# Second-order perturbation theory made rigorous with dressed annihilators: two C–C σ bonds and one lone pair of the molecule CC(C)F

The molecule C₃H₇F (SMILES CC(C)F, with its heavy atoms numbered from the left). Bond lengths in Å: C1–C2, C2–C3 1.52. We keep 6 electrons in 5 delocalized RHF/6-31G* orbitals, named by their main parts, and freeze the other 28. Filled in the mean field: 1 = σ(C1–C2) + σ(C2–C3), 2 = σ(C1–C2) − σ(C2–C3) − p(F), 3 = σ(C1–C2) − σ(C2–C3) + p(F). Empty: 4 = σ*(C1–C2) − σ*(C2–C3), 5 = σ*(C1–C2) + σ*(C2–C3).

H = Σ h_pq E_pq + ½ Σ (pq|rs) (E_pq E_rs − δ_qr E_ps), where E_pq = a†_p↑ a_q↑ + a†_p↓ a_q↓. It is defined by these rounded integrals, in units of 10 millihartree, with h_pq = h_qp and (pq|rs) = (qp|rs) = (rs|pq). Any others are zero.
h11 = −296, h22 = −276, h33 = −260, h44 = −189, h55 = −188, h14 = 31, h25 = 17, h35 = 18
(11|11) = 61, (11|22) = 42, (11|33) = 41, (11|44) = 56, (11|55) = 51, (22|22) = 50, (22|33) = 50, (22|44) = 40, (22|55) = 42, (33|33) = 51, (33|44) = 39, (33|55) = 41, (44|44) = 54, (44|55) = 50, (55|55) = 54
(12|12) = 8, (13|13) = 8, (14|14) = 11, (15|15) = 5, (23|23) = 21, (24|24) = 3, (25|25) = 6, (34|34) = 4, (35|35) = 6, (45|45) = 10
(11|14) = −9, (11|23) = 13, (11|25) = −4, (11|35) = −1, (22|14) = −5, (22|23) = −8, (22|25) = −3, (22|35) = −5, (33|14) = −4, (33|23) = −10, (33|25) = −1, (33|35) = −5, (44|14) = −7, (44|23) = 11, (44|25) = −3, (55|14) = −5, (55|23) = 10, (55|25) = −6, (55|35) = −4
(12|13) = 8, (12|15) = 2, (12|24) = 2, (12|34) = 3, (12|45) = 8, (13|15) = 2, (13|24) = 3, (13|34) = 3, (13|45) = 8, (14|25) = 6, (14|35) = 6, (15|24) = 4, (15|34) = 4, (15|45) = 3, (23|25) = −2, (23|35) = 3, (24|34) = 3, (24|45) = 4, (25|35) = 5, (34|45) = 4

Proved bounds are rounded outwards, and the gaps between them come from the printed numbers. Means, estimates and other approximate numbers below are rounded one at a time, so a list of them can miss its exact total in the last digit, and one that shows as zero may just be small.

The aim is to bound the lowest energy E of 6 electrons from below. The plan, which follows Hastings, is to square operators that annihilate the ground state to first order in the repulsion. Write E12 for E_pq with p = 1 and q = 2, n1 = E11, T12 = E12 + E21, a1 = a_1↑ and |A|² = A†A.

## Normal order about the mean field

The mean-field determinant Φ = |22200⟩ has the energy −1044, which is worked out below. Let i and j run over its filled orbitals and a and b over its empty ones, and count holes and excited electrons by x1 = 2 − n1, x2 = 2 − n2, x3 = 2 − n3, x4 = n4 and x5 = n5. Then
H = −1044 + F + V + V† + W,
where V = ½ Σ (ia|jb) E_ai E_bj excites two electrons:
V = 5.5 E41² + 6 E41E52 + 6 E41E53 + 2.5 E51² + 4 E51E42 + 4 E51E43 + 1.5 E42² + 3 E42E43 + 3 E52² + 5 E52E53 + 2 E43² + 3 E53²
W is the rest of the repulsion, written with operators X_pq (p ≤ q) that give zero on Φ: the de-excitations E_ia, the T_ij and T_ab, and δn_p, which is n_p less its value in Φ. It is Σ (pq|rs) X_pq† X_rs, with a factor ½ on each term in which neither X is a de-excitation. That leaves a one-electron operator F. It is the Fock operator, measured from Φ,
85 x1 + 71 x2 + 56 x3 + 63 x4 + 63 x5 − T14 − T25 + T35
less the self-repulsion that W gives to a single hole or excited electron, which is ½ Σ_k (ik|kj) or ½ Σ_c (ac|cb), summed over the orbitals on its own side:
F = 46.5 x1 + 31.5 x2 + 16 x3 + 31 x4 + 31 x5 − T14 − 5 T23 − T25 + T35

## A trial state

H is small enough to diagonalize numerically, so we use the ground state and its energy to choose a short trial state, allowing up to seven configurations and 26 determinants in all. For an upper bound, mix these configurations, where |2↑↓02⟩ means a†_1↑ a†_1↓ a†_2↑ a†_3↓ a†_5↑ a†_5↓ acting on the vacuum, and so on:
φ1 = |22200⟩
φ2 = |02220⟩
φ3 = |↑2↓↑↓⟩ − |↑2↓↓↑⟩ − |↓2↑↑↓⟩ + |↓2↑↓↑⟩
φ4 = |↑↓2↑↓⟩ − |↑↓2↓↑⟩ − |↓↑2↑↓⟩ + |↓↑2↓↑⟩
φ5 = |2↑↓02⟩ − |2↓↑02⟩
φ6 = |22002⟩
φ7 = |20202⟩
The determinant |22200⟩ has the energy −2·296 − 2·276 − 2·260 + 61 + 50 + 51 + 4·42 + 4·41 + 4·50 − 2·8 − 2·8 − 2·21 = −1044. By the Slater–Condon rules, the lower triangle of ⟨φi|H + 1044|φj⟩ is
φ1: 0
φ2: 11, 209
φ3: −20, 20, 808
φ4: −20, 20, 16, 862
φ5: −10, 0, −20, −20, 448
φ6: 6, 0, 20, 0, 50, 191
φ7: 6, 0, 0, 20, 46, 21, 216
Take ψ = 200 φ1 − 11 φ2 + 5 φ3 + 5 φ4 + 6 φ5 − 8 φ6 − 7 φ7. Then ⟨ψ|H + 1044|ψ⟩ = −97737 and ⟨ψ|ψ⟩ = 40506, so E ≤ −1044 − 97737/40506 ≤ −1046.41.

For comparison, second-order perturbation theory lowers the energy by Σ (ia|jb)(2 (ia|jb) − (ib|ja))/(ε_a + ε_b − ε_i − ε_j). With the diagonal of the Fock matrix as ε, and one term for each set of orbitals, that is 121/296 + 112/282 + 112/267 + 25/296 + 9/268 + 18/253 + 36/268 + 50/253 + 16/238 + 36/238 ≈ 1.97. It is an estimate, and not a bound in either direction.

## Dropping the rest of the repulsion

W gives zero on Φ, so dropping it costs nothing at first order. But it has to be nonnegative, and the factor ½, or the rounding of the integrals, can spoil that. Here |E15|² has the coefficient 5, |E24|² has 3 and each of their cross terms 4, whose square is more than the product. Add a little of some |X|², and pay for that out of F, using |E_ia|² ≤ x_i + x_a, δn_p² ≤ 2 x_p, and T_pq² ≤ 2 x_p + 2 x_q for two filled or two empty orbitals. Where W has some to spare, it can give to F instead, because an integer q has q² ≥ ±q. We tune these amounts numerically for the best bound, together with the weights of the squares in the next section.

Since the δn add up to zero, δn5 can be eliminated, and an exact Cholesky factorization of the coefficients then shows that
W + 0.1 δn1² + 0.2 δn2² + 1.1 δn3² + 0.9 δn4² + 0.5 δn5² + 0.8 T12² + 4.6|E14|² + 3.4|E24|² + 0.9|E25|² + 0.9|E34|² + 1.8|E35|² ≥ 0.
The terms after W are at most 6.4 x1 + 6.3 x2 + 4.9 x3 + 10.7 x4 + 3.7 x5, which comes out of F.

## Dressing the annihilators

To first order the ground state is (1 − ½ Σ t_iajb E_ai E_bj) Φ, for some amplitudes t. To that order it is annihilated by a_a + θ_a and by a_i† + θ_i, where
θ_a = Σ t_iajb a_i E_bj (summed over i, j, b) and θ_i = −Σ t_iajb a_a† E_bj (summed over a, j, b).
Square each of these with a weight w_p, and add its partner w_p |θ_p†|², and the same for spin down. The squares contain w_p x_p, which comes out of F. Their cross terms add up to exactly V + V† if
t_iajb = (ia|jb)/(w_i + w_a + w_j + w_b).
What remains is the anticommutator w_p (θ†θ + θθ†), in which the partner has cancelled the terms with six fermion operators. To bound it, expand θ = Σ c_m m, where each m is a different product of three operators that create holes or excited electrons. Each m†m + mm† is at most 1. If m and m′ have no factor in common, m† anticommutes with m′. If they share one or two factors, their cross terms are at most ½ |c c′| or |c c′| times the number of holes and excited electrons in the spin orbitals that they don't share.

The constants add up to the second-order formula with w_a in place of ε_a and −w_i in place of ε_i, so the weights should be as large as F allows. Its coefficients of x, after paying for W, are (40.1, 25.2, 11.1, 20.3, 27.3). There are as many holes as excited electrons, so a chemical potential can move any amount from one side to the other. Only the sums w_i + w_a matter, and the tightest limit is about w3 + w4 ≤ 31.4. It can be worth exceeding a limit, but then the leftover one-electron operator goes negative, and that is paid for below. To avoid that, some must also be kept back for the cross terms, and a term b T_pq between two filled or two empty orbitals needs the amounts kept back from them to have a product of about b² or more. We alternate between tuning and adjusting what is kept back for the cross terms, and stop after three adjustments. Tuning the weights numerically, together with the changes to W, gives
w1 = 37, w2 = 20, w3 = 9.7, w4 = 9.7, w5 = 11
The second-order formula then gives 121/93.4 + 112/77.7 + 112/67.4 + 25/96 + 9/59.4 + 18/49.1 + 36/62 + 50/51.7 + 16/38.8 + 36/41.4 ≈ 8.01.
With Σ for the sum over the two spins, and rounding up,
θ1 = −(11/93.4) a4†E41 − (6/77.7) a4†E52 − (6/67.4) a4†E53 − (5/96) a5†E51 − (4/77.7) a5†E42 − (4/67.4) a5†E43
37 Σ (θ1†θ1 + θ1θ1†) ≤ 2.83 + 1.05 x1 + 1.15 x2 + 1.26 x3 + 1.85 x4 + 1.96 x5
θ2 = −(4/77.7) a4†E51 − (3/59.4) a4†E42 − (3/49.1) a4†E43 − (6/77.7) a5†E41 − (6/62) a5†E52 − (5/51.7) a5†E53
20 Σ (θ2†θ2 + θ2θ2†) ≤ 1.38 + 0.54 x1 + 0.48 x2 + 0.5 x3 + 0.81 x4 + 0.8 x5
θ3 = −(4/67.4) a4†E51 − (3/49.1) a4†E42 − (4/38.8) a4†E43 − (6/67.4) a5†E41 − (5/51.7) a5†E52 − (6/41.4) a5†E53
9.7 Σ (θ3†θ3 + θ3θ3†) ≤ 1.11 + 0.4 x1 + 0.34 x2 + 0.42 x3 + 0.63 x4 + 0.63 x5
θ4 = (11/93.4) a1E41 + (6/77.7) a1E52 + (6/67.4) a1E53 + (4/77.7) a2E51 + (3/59.4) a2E42 + (3/49.1) a2E43 + (4/67.4) a3E51 + (3/49.1) a3E42 + (4/38.8) a3E43
9.7 Σ (θ4†θ4 + θ4θ4†) ≤ 1.09 + 0.94 x1 + 0.81 x2 + 0.95 x3 + 0.42 x4 + 0.54 x5
θ5 = (5/96) a1E51 + (4/77.7) a1E42 + (4/67.4) a1E43 + (6/77.7) a2E41 + (6/62) a2E52 + (5/51.7) a2E53 + (6/67.4) a3E41 + (5/51.7) a3E52 + (6/41.4) a3E53
11 Σ (θ5†θ5 + θ5θ5†) ≤ 1.62 + x1 + 1.35 x2 + 1.45 x3 + 0.62 x4 + 0.5 x5

Subtracting all this leaves the one-electron operator
−0.83 x1 + 1.07 x2 − 3.18 x3 + 6.27 x4 + 11.87 x5 − T14 − 5 T23 − T25 + T35
It is zero in Φ. Filling the lowest eigenvectors of its matrix, with their eigenvalues bounded in exact arithmetic, shows that it is never below −1.04. Hence
E ≥ −1044 − 2.83 − 1.38 − 1.11 − 1.09 − 1.62 − 1.04 = −1053.07

The lower bound is at most 6.66 below the upper bound. Evaluating each nonnegative part in ψ shows where that slack lies.

| part | slack |
| --- | --- |
| the squares of the dressed operators | 4.16 |
| their partners | 0.04 |
| the bounds on the anticommutators | 0.26 |
| the dropped W, and the bounds on the terms added to it | 0.88 |
| the leftover one-electron operator | 1.32 |

We also tried keeping parts of |E14|², |E15|², |E25|² and |E34|² back from W and dressing them too, but tuning showed that little or nothing is worth keeping, so we stay with the simpler proof. For such a try we roughly estimate each de-excitation's gain, and take up to four, in the order of their orbitals, from those whose estimates are over 8% of the largest.

## Result

So −1053.07 ≤ E ≤ −1046.41 is proved for this Hamiltonian. The window is 6.66 wide (about 67 millihartree), against the 2.41 by which the upper bound lies below the mean-field determinant. Diagonalizing in floating point gives E ≈ −1046.88, which isn't part of the proof.

# The same method for 4 electrons in 5 orbitals of the cation [CH+]=C=CC

The cation C₄H₅⁺ (SMILES [CH+]=C=CC, with its heavy atoms numbered from the left). Its heavy atoms lie in the xy plane. Bond lengths in Å: C1–C2 1.22; C2–C3 1.37. We keep 4 electrons in 5 localized RHF/6-31G orbitals, and freeze the other 24. Filled in the mean field: 1 = σ(C1–C2), 2 = π(C1–C2). Empty: 3 = πz*(C2–C3), 4 = π*(C1–C2), 5 = σ*(C1–C2).

H = Σ h_pq E_pq + ½ Σ (pq|rs) (E_pq E_rs − δ_qr E_ps), where E_pq = a†_p↑ a_q↑ + a†_p↓ a_q↓. It is defined by these rounded integrals, in units of 10 millihartree, with h_pq = h_qp and (pq|rs) = (qp|rs) = (rs|pq). Any others are zero.
h11 = −304, h22 = −215, h33 = −121, h44 = −180, h55 = −142, h15 = −2
(11|11) = 76, (11|22) = 54, (11|33) = 31, (11|44) = 54, (11|55) = 73, (22|22) = 48, (22|33) = 28, (22|44) = 49, (22|55) = 55, (33|33) = 54, (33|44) = 31, (33|55) = 32, (44|44) = 52, (44|55) = 57, (55|55) = 75
(12|12) = 8, (13|13) = 2, (14|14) = 3, (15|15) = 14, (24|24) = 14, (25|25) = 3, (35|35) = 1, (45|45) = 5
(22|15) = 1, (22|24) = 1, (33|15) = −5, (33|24) = −7, (44|15) = −1, (44|24) = −2, (55|24) = −1
(12|45) = 6, (13|35) = −1, (14|25) = 3, (15|24) = 11

The aim is to bound the lowest energy E of 4 electrons from below.

## Normal order about the mean field

The mean-field determinant Φ = |22000⟩ has the energy −714, which is worked out below. Let i and j run over its filled orbitals and a and b over its empty ones, and count holes and excited electrons by x1 = 2 − n1, x2 = 2 − n2, x3 = n3, x4 = n4 and x5 = n5. Then
H = −714 + F + V + V† + W,
where V = ½ Σ (ia|jb) E_ai E_bj excites two electrons:
V = E31² + 1.5 E41² + 3 E41E52 + 7 E51² + 11 E51E42 + 7 E42² + 1.5 E52²
W is the rest of the repulsion, written with operators X_pq (p ≤ q) that give zero on Φ: the de-excitations E_ia, the T_ij and T_ab, and δn_p, which is n_p less its value in Φ. That leaves a one-electron operator F. It is the Fock operator, measured from Φ,
128 x1 + 67 x2 − 5 x3 + 9 x4 + 97 x5 + T24
less the self-repulsion that W gives to a single hole or excited electron, which is ½ Σ_k (ik|kj) or ½ Σ_c (ac|cb), summed over the orbitals on its own side:
F = 86 x1 + 39 x2 − 32.5 x3 − 19.5 x4 + 56.5 x5 + T24

## A trial state

H is small enough to diagonalize numerically, so we use the ground state and its energy to choose a short trial state, allowing up to seven configurations and 26 determinants in all. For an upper bound, mix these configurations, where |2↑0↓0⟩ means a†_1↑ a†_1↓ a†_2↑ a†_4↓ acting on the vacuum, and so on:
φ1 = |22000⟩
φ2 = |20020⟩
φ3 = |↑↑0↓↓⟩ − 2|↑↓0↑↓⟩ + |↑↓0↓↑⟩ + |↓↑0↑↓⟩ − 2|↓↑0↓↑⟩ + |↓↓0↑↑⟩
φ4 = |02002⟩
φ5 = |2↑0↓0⟩ − |2↓0↑0⟩
φ6 = |00022⟩
φ7 = |20002⟩
The determinant |22000⟩ has the energy −2·304 − 2·215 + 76 + 48 + 4·54 − 2·8 = −714. By the Slater–Condon rules, the lower triangle of ⟨φi|H + 714|φj⟩ is
φ1: 0
φ2: 14, 84
φ3: 66, 30, 2754
φ4: 14, 0, 30, 337
φ5: 2, −4, −12, 0, 110
φ6: 0, 14, 66, 14, 0, 415
φ7: 3, 5, −36, 8, 0, 3, 237
Take ψ = 200 φ1 − 31 φ2 − 4 φ3 − 8 φ4 − 5 φ5 + 2 φ6 − 2 φ7. Then ⟨ψ|H + 714|ψ⟩ = −174010 and ⟨ψ|ψ⟩ = 41275, so E ≤ −714 − 174010/41275 ≤ −718.21.

For comparison, second-order perturbation theory lowers the energy by Σ (ia|jb)(2 (ia|jb) − (ib|ja))/(ε_a + ε_b − ε_i − ε_j). With the diagonal of the Fock matrix as ε, and one term for each set of orbitals, that is 4/246 + 9/274 + 388/301 + 196/450 + 196/152 + 9/328 ≈ 3.09.

## Dropping the rest of the repulsion

W gives zero on Φ, so dropping it costs nothing at first order. But it has to be nonnegative, and the factor ½, or the rounding of the integrals, can spoil that. Here W is nonnegative already, but we can still trade terms between it and F. We may add a little of some |X|², and pay for that out of F, using |E_ia|² ≤ x_i + x_a, δn_p² ≤ 2 x_p, and T_pq² ≤ 2 x_p + 2 x_q for two filled or two empty orbitals. Where W has some to spare, it can give to F instead, because an integer q has q² ≥ ±q.

Since the δn add up to zero, δn5 can be eliminated, and an exact Cholesky factorization of the coefficients then shows that
W + 0.1 δn3² ≥ 0.
The terms after W are at most 0.2 x3, which comes out of F.

## Dressing the annihilators

The constants add up to the second-order formula with w_a in place of ε_a and −w_i in place of ε_i, so the weights should be as large as F allows. Its coefficients of x, after paying for W, are (86, 39, −32.7, −19.5, 56.5). Only the sums w_i + w_a matter, and the tightest limit is about w2 + w3 ≤ 6.3. It can be worth exceeding a limit, but then the leftover one-electron operator goes negative, and that is paid for below. Tuning the weights numerically, together with the changes to W, gives
w1 = 50, w2 = 1.1, w3 = 1.1, w4 = 12, w5 = 88
The second-order formula then gives 4/102.2 + 9/124 + 388/151.1 + 196/276 + 196/26.2 + 9/178.2 ≈ 10.92.
With Σ for the sum over the two spins, and rounding up,
θ1 = −(2/102.2) a3†E31 − (3/124) a4†E41 − (3/151.1) a4†E52 − (14/276) a5†E51 − (11/151.1) a5†E42
50 Σ (θ1†θ1 + θ1θ1†) ≤ 1.21 + 0.28 x1 + 0.52 x2 + 0.08 x3 + 0.63 x4 + 0.51 x5
θ2 = −(11/151.1) a4†E51 − (14/26.2) a4†E42 − (3/151.1) a5†E41 − (3/178.2) a5†E52
1.1 Σ (θ2†θ2 + θ2θ2†) ≤ 0.65 + 0.05 x1 + 0.05 x2 + 0.06 x4 + 0.06 x5
θ3 = (2/102.2) a1E31
1.1 Σ (θ3†θ3 + θ3θ3†) ≤ 0.01
θ4 = (3/124) a1E41 + (3/151.1) a1E52 + (11/151.1) a2E51 + (14/26.2) a2E42
12 Σ (θ4†θ4 + θ4θ4†) ≤ 7.08 + 0.71 x1 + 0.68 x2 + 0.49 x4 + 0.55 x5
θ5 = (14/276) a1E51 + (11/151.1) a1E42 + (3/151.1) a2E41 + (3/178.2) a2E52
88 Σ (θ5†θ5 + θ5θ5†) ≤ 2 + 0.73 x1 + 0.98 x2 + 0.87 x4 + 0.44 x5

Subtracting all this leaves the one-electron operator
34.23 x1 + 35.67 x2 − 33.88 x3 − 33.55 x4 − 33.06 x5 + T24
It is zero in Φ. Filling the lowest eigenvectors of its matrix, with their eigenvalues bounded in exact arithmetic, shows that it is never below −0.8. Hence
E ≥ −714 − 1.21 − 0.65 − 0.01 − 7.08 − 2 − 0.8 = −725.75

The lower bound is at most 7.54 below the upper bound.

| part | slack |
| --- | --- |
| the squares of the dressed operators | 4.46 |
| their partners | 0.21 |
| the bounds on the anticommutators | 0.35 |
| the dropped W, and the bounds on the terms added to it | 1.68 |
| the leftover one-electron operator | 0.84 |

## Dressing the de-excitations too

The squares would vanish on the ground state, to first order, if their amplitudes were right. But moving the pair from 2 to 4 has t ≈ 0.53, against 0.16 in ψ, because its denominator is too small. The dropped W contains (ia|ia) |E_ia|², which repels the state in which both electrons have moved from i to a. So keep a part k |E_ia|² back from W, and dress it as well. Between the occupations (2, 0) and (0, 2) of i and a, |E_ia|² + t (E_ai² + E_ia²) + 2t² is at least the square 2 (t, 1)ᵀ(t, 1), and elsewhere it is nonnegative. That adds 2k to the denominator D = 2 w_i + 2 w_a of this one amplitude. If all of K = (ia|ia) could be kept, the gain would be K²/D − K²/(D + 2K).

| i → a | K | D | estimated gain |
| --- | --- | --- | --- |
| 1 → 3 | 2 | 102.2 | 0.00 |
| 1 → 4 | 3 | 124 | 0.00 |
| 1 → 5 | 14 | 276 | 0.07 |
| 2 → 4 | 14 | 26.2 | 3.86 |
| 2 → 5 | 3 | 178.2 | 0.00 |

But the more is kept, the more it costs to keep the rest of W nonnegative. In this step we consider only the de-excitations whose estimated gains are over 8% of the largest, and at most the first four of those. Try it for 2 → 4. Tuning everything again gives k = 4.8 for 2 → 4.

Since the δn add up to zero, δn5 can be eliminated, and an exact Cholesky factorization of the coefficients then shows that
W − 4.8|E24|² + 0.7 δn2² + 1.6 δn3² + 4.9|E15|² − 0.6 δn1² − 0.7 δn5² ≥ 0.
Apart from those kept back, the terms after W are at most 4.3 x1 + 1.4 x2 + 3.2 x3 + 4.2 x5, which comes out of F.

The weights from the same tuning are
w1 = 44, w2 = 0.1, w3 = 0.1, w4 = 12, w5 = 86
for which the second-order formula gives 4/88.2 + 9/112 + 388/142.1 + 196/260 + 196/33.8 + 9/172.2 ≈ 9.46.
With the new denominators in the θ,
44 Σ (θ1†θ1 + θ1θ1†) ≤ 1.21 + 0.28 x1 + 0.52 x2 + 0.09 x3 + 0.63 x4 + 0.52 x5
0.1 Σ (θ2†θ2 + θ2θ2†) ≤ 0.04 + 0.01 x1 + 0.01 x2 + 0.01 x4 + 0.01 x5
0.1 Σ (θ3†θ3 + θ3θ3†) ≤ 0.01
12 Σ (θ4†θ4 + θ4θ4†) ≤ 4.37 + 0.62 x1 + 0.58 x2 + 0.41 x4 + 0.48 x5
86 Σ (θ5†θ5 + θ5θ5†) ≤ 2.21 + 0.8 x1 + 1.08 x2 + 0.96 x4 + 0.48 x5
4.8 (|E24|² + (14/33.8)(E42² + E24²)) ≥ −1.65

Subtracting all this leaves the one-electron operator
35.99 x1 + 35.31 x2 − 35.89 x3 − 33.51 x4 − 35.19 x5 + T24
It is zero in Φ. Filling the lowest eigenvectors of its matrix, with their eigenvalues bounded in exact arithmetic, shows that it is never below −1.16. Hence
E ≥ −714 − 1.21 − 0.04 − 0.01 − 4.37 − 2.21 − 1.65 − 1.16 = −724.65

The lower bound is at most 6.44 below the upper bound.

| part | slack |
| --- | --- |
| the squares of the dressed operators | 2.53 |
| their partners | 0.12 |
| the bounds on the anticommutators | 0.33 |
| the dressed E24 | 0.72 |
| the dropped W, and the bounds on the terms added to it | 1.55 |
| the leftover one-electron operator | 1.18 |
| rounding of the total and of the rows above | 0.01 |

## Result

So −724.65 ≤ E ≤ −718.21 is proved for this Hamiltonian. The window is 6.44 wide (about 64 millihartree), against the 4.21 by which the upper bound lies below the mean-field determinant. Diagonalizing in floating point gives E ≈ −718.28, which isn't part of the proof.